Cutting an acyclic C₁₄H₁₆ dication into fragments: lower bounds in the Hubbard model

The neutral parent is C₁₄H₁₆, with the SMILES [CH2]C(=C)C(C=C)=CC=C(C=C)C([CH2])=C. Its 14 carbons, numbered in that order, have one π orbital each, and the 13 bonds are 1–2–3, 4–5–6, 7–8–9–10–11, 12–13, 2–4, 4–7, 9–12 and 12–14. The Hamiltonian is H = −t Σ hᵢⱼ + U Σ nᵢ↑nᵢ↓, where hᵢⱼ = Σσ (c†ᵢσ cⱼσ + h.c.) hops along a bond. Here t = 1 and U = 2, so energies are in units of t.

We bound E₀, the lowest energy of this finite lattice model with 12 π electrons, using interacting pieces of at most six atoms.

Bounds are rounded outwards (lower ones down, upper ones up), unless marked “about”. Gaps and percentages come from the printed numbers.

From above, the best determinant found, with Sᶻ = 1, gives −10.847 and a matrix-product state of bond dimension 200 gives E₀ ≤ −11.598, with a hopping energy of −14.5. For a lower bound, put xᵢ = nᵢ − 1 and qᵢ = xᵢ²/2. Since Σxᵢ = −2, the on-site terms equal 2Σqᵢ − 2, and any multiple μ(Σxᵢ + 2) can be subtracted. If H is cut into pieces, E₀ is at least the sum of their lowest eigenvalues, each taken over all electron numbers N and spins S (Anderson's bound).

Start with the bonds. Each term is shared equally among those of the 13 pieces that contain it. Here μ = −1.8, which leaves a constant of 1.6. Like pieces share a row.

piece | how many | N, S | energy ≥
−h₁₂ + 2q₁ + (2/3)q₂ + 1.8x₁ + 0.6x₂ | 4 | 2, 0 | −1.622
−h₂₄ + (2/3)(q₂ + q₄) + 0.6(x₂ + x₄) | 2 | 2, 0 | −1.695
−h₄₅ + (2/3)q₄ + q₅ + 0.6x₄ + 0.9x₅ | 4 | 2, 0 | −1.641
−h₅₆ + q₅ + 2q₆ + 0.9x₅ + 1.8x₆ | 2 | 1, 1/2 | −1.620
−h₇₈ + q₇ + q₈ + 0.9(x₇ + x₈) | 1 | 2, 0 | −1.562

So E₀ ≥ 1.6 − 4×1.622 − 2×1.695 − 4×1.641 − 2×1.620 − 1.562 = −19.644. The pieces' ground states disagree: ⟨q₇⟩ is 0.189 in {7, 8} but 0.203 in {4, 7} (the symmetry-averaged trial state has 0.196). Moving a little of a term to the piece where it contributes the higher energy raises the sum.

The next table tunes the shares, then adds a free-electron piece that spans the whole graph (its minimum is −Σ|one-electron levels|), and then lets overlapping pieces trade terms Sᵢ·Sⱼ, xᵢxⱼ and longer hops that cancel in the sum. Each entry has its own tuned μ. A piece that lies inside a larger one is dropped.

pieces | how many | atoms in each | equal | tuned | free piece | trades | gap/hopping energy | seconds
bonds | 13 | 2 | −19.556 | −19.265 | −14.177 | −14.177 | 18% | 0.8
stars (an atom and its neighbours) | 8 | 3–4 | −13.268 | −12.686 | −12.590 | −12.428 | 5.7% | 1.1
connected triples | 16 | 3 | −15.121 | −14.301 | −13.197 | −13.084 | 10% | 1.6
connected sets of four | 21 | 4 | −15.207 | −12.516 | −12.473 | −12.286 | 4.7% | 6.1
bonds with all their neighbours | 7 | 4–6 | −13.790 | −12.346 | −12.334 | −12.070 | 3.3% | 6.5

For the bonds with all their neighbours, the three steps remove 66%, 1% and 12% of the equal shares' gap. Without the free piece, the tuned bonds do worse than simply dropping U, which gives about −15.95.

Here is a whole certificate on the bonds with all their neighbours, with the shares from the column “tuned” rounded. Here μ = −0.6, which leaves a constant of −0.8. Two pieces are left with no terms. Copies are images under the symmetries of H. A piece's slack is its mean in the symmetry-averaged trial state less its bound.

piece | copies | N, S | energy ≥ | slack
−(h₁₂ + h₂₃) − 0.8h₂₄ − 0.1h₄₅ − 0.2h₄₇ + 2(q₁ + q₃) + 1.9q₂ + 0.7q₄ + 0.1q₇ + 0.6(x₁ + x₂ + x₃) + 0.2x₄ | 2 | 5, 1/2 | −2.560 | 0.133
−0.2h₂₄ − 0.9h₄₅ − 0.3h₄₇ − h₅₆ + 0.1q₂ + q₄ + 2(q₅ + q₆) + 0.2q₇ + 0.2x₄ + 0.6(x₅ + x₆) + 0.1x₇ | 2 | 4, 0 | −2.246 | 0.163
−0.5(h₄₇ + h₈₉) − h₇₈ + 0.3(q₄ + q₉) + 1.7(q₇ + q₈) + 0.2(x₄ + x₉) + 0.5(x₇ + x₈) | 1 | 3, 1/2 | −1.994 | 0.216

So E₀ ≥ −0.8 − 2×2.560 − 2×2.246 − 1.994 = −12.406. The slacks of all copies add up to 0.808, which is this certificate's gap, and 40% of that lies in the piece on {2, 4, 5, 6, 7} and its image. The best entry in the table of all the cuts gives −12.070 ≤ E₀ ≤ −11.598.